Particular solutions in a notched hexagon

The vertices are A(0, 0), B(3, 1), C(4, 2), D(3, 3), E(1, 3) and F(2, 2), anticlockwise. Enclose the lowest eigenvalues of the continuum −∇² with hard walls.

Bounds are rounded outwards (lower ones down, upper ones up), and the relative error ε is rounded up.

In polar coordinates about a corner, with θ = 0 on the next side and continuous across the polygon, write [ν] = J_ν(2.34r) sin νθ. If ν is a multiple of 180°/angle, this vanishes on both adjacent sides. The sum u of the terms below solves −∇²u = 2.34²u exactly, and is fitted to be small on the walls. Every fit starts from an accurate finite-element estimate of the level.

corner | angle | terms | r, θ at (2.8, 2) | value there
A | 26.57° | −4.66[6.776] | 3.441, 17.1° | −1.412
B | 153.43° | −1[1.173] − 0.28[2.346] + 0.02[3.519] | 1.020, 56.3° | −0.565
C | 90° | 0.39[2] − 1.41[4] | 1.200, 45.0° | 0.187
D | 135° | 0.9[4/3] − 0.3[8/3] − 4.2[4] | 1.020, 78.7° | 0.696
E | 45° | 0.25[4] | 2.059, 15.9° | 0.085
F | 270° | 1.36[2/3] + 0.21[4/3] − 3.64[2] + 0.09[8/3] + 0.45[10/3] + 1.57[4] | 0.8000, 135.0° | 2.007

side | u at its midpoint, corner by corner | proved bound on its size along the side
AB | 0.180 + 0.565 − 0.064 − 0.722 = −0.041 | 0.080
BC | −0.800 − 0.706 + 0.042 + 1.492 = 0.028 | 0.066
CD | −0.676 − 0.182 + 0.064 + 0.805 = 0.011 | 0.023
DE | 1.545 + 0.304 − 0.548 − 1.316 = −0.015 | 0.026
EF | 1.1191 + 0.2911 − 0.4472 − 0.9668 = −0.0038 | 0.0095
FA | 0.139 − 0.009 − 0.138 = −0.008 | 0.025

On the disc of radius 0.8 about (2.8, 2), the angular mean of u is 0.998 J₀(2.34r), whose square integrates to 0.998²π×0.8²(J₀² + J₁²), with J₀ = 0.298 and J₁ = 0.582 at the rim. So ‖u‖ ≥ 0.925. Then ε = (wall maximum)√area/‖u‖ ≤ 0.080√5/0.925 ≤ 0.20, and Moler–Payne puts a level between 2.34²/(1 ± ε), in [4.56, 6.85]. It is λ₁, since finite elements prove λ₂ ≥ 10.8. Longer sums, with the wavenumber refitted, give:

terms | relative error ε | lower | upper | time
24 | 0.0066 | 5.544 | 5.619 | 0.2 s
32 | 0.00054 | 5.5783 | 5.5844 | 0.3 s
40 | 9.3×10⁻⁵ | 5.5808 | 5.5819 | 0.3 s
48 | 1.6×10⁻⁵ | 5.58125 | 5.58144 | 0.5 s

With one corner left out and all 40 terms placed at the others, ε is 0.85 without F (ν = 2/3), 0.037 without B (ν = 1.173), 0.030 without D (ν = 4/3), 0.00011 without C (ν = 2), 7.6×10⁻⁵ without A (ν = 6.776) and 6.4×10⁻⁵ without E (ν = 4).

Higher levels are enclosed in the same way, and numbered by finite-element bounds on their neighbours.

level | the one before ≤ | the next ≥ | ε, 48 terms | enclosure
2 | 5.59 | 13.9 | 2.8×10⁻⁵ | 10.92536 to 10.92598
3 | 11.0 | 17.0 | 7.3×10⁻⁵ | 14.0908 to 14.0929
4 | 14.1 | 22.6 | 2.0×10⁻⁵ | 17.26094 to 17.26164